Sums of squares for the gap of a 4-state chain with a matrix-product ground state

On an infinite chain with the states |0⟩, |1⟩, |2⟩, |3⟩, Ω has amplitudes ⋯A(s₁)A(s₂)⋯, where
A(0) = [[2,0], [0,0]]
A(1) = [[0,1], [1,0]]
A(2) = [[0,1], [0,0]]
A(3) = [[1,0], [0,−2]]
In H = Σhᵢ, each h projects 2 adjacent sites on the kernel of their density matrix in Ω. Bound the bulk gap Δ.

All bounds are rounded outwards (lower ones down, upper ones up). The percentage width comes from the printed bounds, as does the percentage after “at least”, which is rounded down.

The entries of A(s₁)A(s₂) give the 2-site states that occur in Ω:
(1,1): 4|00⟩ + 2|03⟩ + |11⟩ + |21⟩ + 2|30⟩ + |33⟩
(1,2): 2|01⟩ + 2|02⟩ − 2|13⟩ − 2|23⟩ + |31⟩ + |32⟩
(2,1): 2|10⟩ + |13⟩ − 2|31⟩
(2,2): |11⟩ + |12⟩ + 4|33⟩
They span 4 of 16 dimensions. Products of length 1 span all 2×2 matrices and 2 sites have exactly 4 zero-energy states. So on any longer stretch those differ only by their end indices, and Ω is the infinite chain's only one. The range of h, split into the parts P that it does not mix, is the orthogonal complement, spanned by these vectors:
P₁: |20⟩
P₂: |22⟩
P₃: |03⟩ − |30⟩; |00⟩ − |03⟩ − |30⟩; |11⟩ − |12⟩ − |21⟩; |03⟩ − |11⟩ + |12⟩ − |21⟩; 2|11⟩ + 2|12⟩ − |21⟩ − |33⟩
P₄: |01⟩ − |02⟩; |01⟩ + |23⟩; |10⟩ + |31⟩ − |32⟩; |01⟩ − |10⟩ − |31⟩ − |32⟩; |02⟩ − |10⟩ + 2|13⟩ − |23⟩

The transfer map E(X) = ΣA(s)XA(s)ᵀ is [[5,2], [1,4]] on X₁₁,X₂₂ and [[−2,1], [1,−2]] on X₁₂,X₂₁. From (x + 3)(x + 1)(x − 3)(x − 6) = 0 its top eigenvalue is λ = 6, with left eigenvector L = diag(1, 1) and right R = diag(2, 1). The next in modulus is 3, so the correlation length is 1.44.

One site has density matrix [[8,0,0,4], [0,3,1,0], [0,1,1,0], [4,0,0,6]]/18. A single mode Σₓe^(ikx)(Oₓ − ⟨O⟩)Ω is orthogonal to Ω, so Δ is at most its energy f/S, where f and S are the Fourier sums over all x of ⟨O₀†HOₓ⟩ and of the connected Cₓ = ⟨O₀†Oₓ⟩. The 9 best distinct bounds from the |s⟩⟨t|, with k the best multiple of π/2 or π/3 for each O:
O | ⟨O⟩ | C₀, C₁, C₂ | f | k | S | Δ ≤
|0⟩⟨0| | 4/9 | 20/81, 8/81, 4/81 | 0.237 + 0.0141 cos k | 0 | 52/81 | 0.392
|0⟩⟨1| | 0 | 1/6, 0, 1/81 | 0.1801 + 0.07865 cos k | π | 61/270 | 0.450
|0⟩⟨2| | 0 | 1/18, 0, 0 | 0.06004 + (40/1383) cos k | π | 1/18 | 0.561
|0⟩⟨3| | 2/9 | 23/81, 2/81, 1/81 | 0.421 − 0.0265 cos k | 0 | 31/81 | 1.04
|1⟩⟨0| | 0 | 4/9, 0, 1/81 | 0.5587 + (308/1971) cos k | π | 68/135 | 0.799
|1⟩⟨3| | 0 | 1/3, −1/18, 1/36 | 0.4676 + 0.007802 cos k | π | 5/9 | 0.828
|3⟩⟨1| | 0 | 1/6, −1/18, 1/36 | 0.1615 + 0.001000 cos k | π | 7/18 | 0.413
|3⟩⟨2| | 0 | 1/18, −1/54, 1/162 | 0.05382 − (59/12447) cos k | π | 31/270 | 0.511
|3⟩⟨3| | 1/3 | 2/9, 1/18, 1/36 | 0.2728 − 0.01948 cos k | 0 | 4/9 | 0.570
Optimizing a plane wave of one tensor B that replaces the A's on 1, 2, 3, 4 sites (12, 48, 192, 768 parameters, 3 s) gives Δ ≤ 0.191, 0.190, 0.190, 0.190 at k = π.

A short certificate, checked exactly, is M = {h₁,h₂} + ΣᵢΣ_P aᵢ(P) Pᵢ ≥ 0, where h = ΣP:
P | a₁, a₂ | 1 − Σa
P₁ | 0.25, 0.66 | 0.09
P₂ | 0.8, 0.11 | 0.09
P₃ | 0.45, 0.46 | 0.09
P₄ | 0.46, 0.45 | 0.09
The anticommutators have total weight 1 at distance 1, as in H², and farther terms commute and have products ≥ 0. So the translates of M add up to at most H² − 0.09H, and Δ ≥ 0.09.

Lower bounds. Let εₘ be the least nonzero level of m consecutive terms with open ends. Terms more than 1 apart commute, so their products are ≥ 0, and ‖h‖ ≤ 1. Squaring the block and adding its translates, as Knabe did, then gives Δ ≥ (mεₘ − 1)/(m − 1). Gosset and Mozgunov's weights j(m + 1 − j) on the terms give (25/21)(ε₄ − 1/5) at m = 4. More flexibly, a semidefinite program makes Σᵢⱼhᵢhⱼ/(m − |i − j|) − γΣhᵢ/m + Y⊗1 − 1⊗Y ≥ 0 on the block, where Y acts on the excited states of m − 1 terms, within each class of strings that they connect. Over all translates Y cancels and only distant products are missing, so H² ≥ γH and Δ ≥ γ.
m | largest matrix | εₘ ≥ | Knabe | Gosset–Mozgunov | unknowns in Y | γ | seconds
2 | 31 | 0.5431 | 0.0862 | 0.0862 | 32 | 0.136 | 0.03
3 | 127 | 0.3841 | 0.0761 | 0.116 | 872 | 0.171 | 0.8
4 | 511 | 0.3106 | 0.0808 | 0.131 | – | not run | 0.3

What mattered at m = 3. Each version of that inequality is limited by a worst block state (uncertified), whose products at distance 0, 1, … add up to about the best γ, in units of its energy. With Y = 0 it has 25, 50, 25% of its energy on successive terms, whereas Y forces equal shares.
version | % of its energy in the leading parts of h | products by distance | γ
Y = 0 | P₄: 52, P₃: 48, the rest: <1 | 1.0000, −0.9243, 0.0022 | 0.0779
no products beyond distance 1 | P₄: 66, P₃: 34, the rest: <1 | 1.000, −0.840 | 0.159
full | P₄: 65, P₃: 35, P₁: <1, the rest: <1 | 1.000, −0.832, 0.004 | 0.171
The best trial state puts 10, 1, 64, 25% of its energy in P₁, P₂, P₃, P₄.

So 0.171 ≤ Δ ≤ 0.190, a width of 10% of the upper bound. The level ε₄ exceeds Δ by at least 63%. A ring of 7 sites has gap 0.195 (uncertified), but these bounds are for the infinite chain.